Bounds on ground-state correlations in the spinless t–V model on the chain of face-sharing octahedra at n = 5/6

Spinless fermions move on an infinite one-dimensional lattice with sites A, B and C in each cell. Each cell's bonds, with the far end's cell offset in brackets, are of two types:
  α (in triangles): A–B, A–C, B–C, with t = 1, V = −1
  β (between triangles): A–B(1), A–C(1), B–A(1), B–C(1), C–A(1), C–B(1), with t = 0.5, V = −0.5
Each site has six bonds.

  H = Σ_bonds [−t T_ij + V n_i n_j],

with T_ij = c†_i c_j + h.c. and n_i = c†_i c_i. There are n = 5/6 fermions per site, or 5/2 per cell, and e is the ground-state energy per site. What can be proved about ⟨n(A0) n(B0)⟩ and ⟨T(A0,B1)⟩ and about other local means, in any ground state averaged over the translations and point symmetries of H? Sites are named by position, so B1 is site B of cell 1.

Bounds and proved ranges are rounded outwards (lower ends down, upper ends up), and a tiny safety margin can shift even round values. Percentages and ratios come from the printed numbers.

The state's expectation values (moments) have the given density, and obey four more kinds of constraint. Minimizing and maximizing a mean over all symmetric moments that do so is a semidefinite program, whose dual certifies the range.

Positivity: ⟨O†O⟩ ≥ 0 for every O on one bond, and for all linear combinations of the following. Operators are taken from windows: those of radius 0 to 4, counted in bonds, around the sites A0 B1 hold 2, 10, 18, 24 and 30 sites. The largest supplies c_i. That of radius 2 supplies n_i; c†_i c_j; c_i c_j; ñ_i c_j. Here a pair i, j is a bond; ñ_i = n_i − ½. Adjoints are included. Positivity is also imposed for all O on the sites A0 B0 C0 A1 B1 C1. These involve 403 moments and give e ≥ −1.7189.

Energy: a ground state lies below every trial state. Uncorrelated sites, filled at random, have energy −25/18. A Hartree–Fock state with about equal densities on all sites gives e ≤ −1.6930. Matrix-product states of bond dimension 16, 40 and 100 give e ≤ −1.7020, −1.7030 and −1.7031. So the moments' energy is held below −1.7031.

Stationarity: ⟨[H, O]⟩ = 0 for every number-conserving O. A search among O of low degree gave one independent equation with no new moments.

Stability: the state is a ground state of H − μN for some chemical potential μ, so ⟨O†[H − μN, O]⟩ ≥ 0. This is imposed for linear combinations of one-site operators from the window of radius 2. Since μ is unknown, they have to conserve N. For Hermitian O it is the sum rule ⟨[O, [H, O]]⟩ ≥ 0:
  O = n(A0) gives 2⟨T(A0,B0)⟩ + 2⟨T(A0,B1)⟩ ≥ 0.

The table has the proved ranges as constraints are added, and then as some are weakened again.
constraints | ⟨n(A0) n(B0)⟩ | ⟨T(A0,B1)⟩ | seconds
single bonds and energy | 0.666 to 0.834 | −0.087 to 0.334 | <0.1
positivity and energy | 0.687 to 0.813 | 0.013 to 0.162 | 5
+ stationarity | 0.692 to 0.813 | 0.013 to 0.162 | 6
+ stability | 0.692 to 0.813 | 0.013 to 0.162 | 5
all four, with the mean-field ceiling −1.6930 | 0.684 to 0.820 | −0.001 to 0.170 | 6
no energy ceiling | 0.666 to 0.834 | −0.001 to 0.235 | 4
no energy ceiling and no stability | 0.666 to 0.834 | −0.242 to 0.242 | 4
For ⟨n(A0) n(B0)⟩, stationarity narrows the range by 4.0%. With no ceiling it is 1.4 times as wide. For ⟨T(A0,B1)⟩, stationarity leaves the range as it is. With no ceiling it is 1.6 times as wide, and there stability cuts 51% of the range.

With all constraints, the proved ranges are these, beside uncertified values.
mean | bonds apart | proved range | best trial state | mean field
⟨T(A0,B1)⟩ | 1 | 0.013 to 0.162 | 0.133 | 0.150
⟨T(A0,B0)⟩ | 1 | 0.041 to 0.167 | 0.167 | 0.167
⟨T(A0,A2)⟩ | 2 | −0.246 to 0.127 | −0.135 | −0.212
⟨T(A0,B2)⟩ | 2 | −0.095 to 0.122 | 0.068 | 0.106
⟨T(A0,A1)⟩ | 2 | −0.302 to 0.061 | −0.266 | −0.300
⟨n(A0) n(B0)⟩ | 1 | 0.692 to 0.813 | 0.706 | 0.688
⟨n(A0) n(B1)⟩ | 1 | 0.686 to 0.814 | 0.698 | 0.689
⟨n(A0) n(B2)⟩ | 2 | 0.645 to 0.816 | 0.692 | 0.692
⟨n(A0) n(A1)⟩ | 2 | 0.666 to 0.814 | 0.680 | 0.672
⟨n(A0) n(A2)⟩ | 2 | 0.643 to 0.817 | 0.690 | 0.683

The ranges exclude the mean-field value of ⟨n(A0) n(B0)⟩. The energy itself is known to 5.0% of the 0.3142 gained over the uncorrelated sites: −1.7189 ≤ e ≤ −1.7031.